Temple and Lehmann bounds for a Coulomb-plus-square-root potential for charmonium in the p wave

In the continuum in three dimensions, H = −0.625∇² + V(r), in GeV and GeV⁻¹, for two quarks of mass 1.6, with V(r) = −0.35/r + 0.7√r. Bound the lowest level E with ℓ = 1, using N-term polynomials in r times r² e^(−0.8r) or in r² times r² e^(−0.125r²) as reduced radial functions. Errors are relative to the kinetic energy.

Bounds are rounded outwards (lower ones down, upper ones up), and Temple's parameter ρ is rounded down. Errors and the gap come from the printed numbers.

Temple's bound, E ≥ ⟨H⟩ − σ²/(ρ − ⟨H⟩) with σ² = ⟨H²⟩ − ⟨H⟩², follows from (H − E)(H − ρ) ≥ 0. It needs a ρ above ⟨H⟩ and no higher than the rest of this sector's spectrum. Interval arithmetic shows V + 1.25/r² ≥ 2.2055 + 0.0221859/sinh²(0.18r) − 1.4237775 sech²(0.18r). That Pöschl–Teller potential, a constant plus 0.625[α²s(s − 1)/sinh²(αr) − α²b(b + 1) sech²(αr)] with α = 0.18, s = 1.66 and b = 7.9, adds 0.625[−α²(b − s − 2n)²] to that constant for n nodes. It therefore has its second level at 2.2055 + 0.625[−(0.18·4.24)²] ≈ 1.8415, so take ρ = 1.84. For reference, node counting gives 1.44763503 < E < 1.44763504, with a kinetic energy near 0.369. The tables give the N-term Ritz upper bound, that state's variance and Temple bound, and Lehmann's lower bound. Brackets give errors from the middle of the node count's interval.

For u = r² e^(−0.8r), Hu/u = 1.65/r − 0.4 + 0.7√r. ⟨1/r⟩ = 2/5 = 0.4 and ⟨√r⟩ = 315√10 √π/1024 ≈ 1.724192, so ⟨H⟩ ≈ 1.466934. The square is 2.7225/r² − 1.32/r + 2.31/√r + 0.16 − 0.56√r + 0.49r, so ⟨H²⟩ ≈ 0.58080 − 0.52800 + 1.41614 + 0.16000 − 0.96555 + 1.53125 ≈ 2.19464 and σ² ≈ 0.04274. Temple subtracts 0.04274/0.3731 ≈ 0.1146.
With u normalized and ru added, the matrices of 1, H and H² are S ≈ [[1, 3.125], [3.125, 11.7188]], H ≈ [[1.46693, 4.54884], [4.54884, 17.9484]] and G ≈ [[2.19464, 6.58911], [6.58911, 27.8983]]. From the unrounded entries, Ritz's equation is λ² − 3.43491λ + 2.88625 ≈ 0. Lehmann's bound, the best Temple bound in the span, is the root below ρ of det(G − ρH − λ(H − ρS)), here λ² − 5.73534λ + 6.18605 ≈ 0.
N | Ritz | its σ² | its Temple bound | Lehmann
1 | 1.467 (5.2%) | 0.0427 | 1.352 (26%) | 1.352 (26%)
2 | 1.4657 (4.9%) | 0.0321 | 1.379 (19%) | 1.4402 (2.0%)
3 | 1.4497 (0.56%) | 0.00213 | 1.4442 (0.93%) | 1.44666 (0.26%)
4 | 1.44790 (0.072%) | 0.00159 | 1.4438 (1.0%) | 1.44668 (0.26%)
6 | 1.447668 (0.0089%) | 0.0000868 | 1.44744 (0.053%) | 1.447554 (0.022%)
8 | 1.4476367 (0.00045%) | 0.0000174 | 1.447592 (0.012%) | 1.447621 (0.0038%)
At N = 8 (70 ms), the Ritz state's innermost 1% of probability carries 81% of σ², and its outermost 1% carries 4%. The node count's ρ = 1.86 would take Lehmann's bound to 1.4476266 (0.0023%).

For u = r² e^(−0.125r²), Hu/u = −0.35/r + 0.78125 + 0.7√r − 0.0390625r². ⟨1/r⟩ = 2/(3√π) ≈ 0.376126389, ⟨√r⟩ ≈ 1.71104687 and ⟨r²⟩ = 10, so ⟨H⟩ ≈ 1.45671357. The square is 0.1225/r² − 0.546875/r − 0.49/√r + 0.6103515625 + 1.09375√r + 0.51734375r − 0.06103515625r² − 0.0546875r^(5/2) + 0.00152587890625r⁴, so ⟨H²⟩ ≈ 0.020417 − 0.205694 − 0.295309 + 0.610352 + 1.871458 + 1.556693 − 0.610352 − 1.029302 + 0.213623 ≈ 2.131886 and σ² ≈ 0.009872. Temple subtracts 0.009872/0.3833 ≈ 0.02576.
Adding r²u gives S ≈ [[1, 10], [10, 140]], H ≈ [[1.45671, 14.4657], [14.4657, 220.926]] and G ≈ [[2.13189, 20.9864], [20.9864, 357.198]]. From the unrounded entries, Ritz's equation is λ² − 3.388808λ + 2.814251 ≈ 0. Lehmann's is λ² − 3.720595λ + 3.276374 ≈ 0.
N | Ritz | its σ² | its Temple bound | Lehmann
1 | 1.45672 (2.5%) | 0.00987 | 1.430 (4.8%) | 1.430 (4.8%)
2 | 1.4562 (2.3%) | 0.00976 | 1.430 (4.8%) | 1.430 (4.8%)
3 | 1.4487 (0.29%) | 0.00291 | 1.4412 (1.7%) | 1.4424 (1.4%)
4 | 1.44857 (0.25%) | 0.002613 | 1.4418 (1.6%) | 1.4425 (1.4%)
6 | 1.44789 (0.069%) | 0.00121 | 1.4448 (0.77%) | 1.4451 (0.69%)
8 | 1.44775 (0.031%) | 0.000718 | 1.4459 (0.47%) | 1.4461 (0.42%)
At N = 8 (80 ms), the Ritz state's innermost 1% of probability carries 67% of σ², and its outermost 1% carries 4%.

With ρ = 1.84, the tables give at best 1.447621 ≤ E ≤ 1.4476367, a gap of 0.0043%.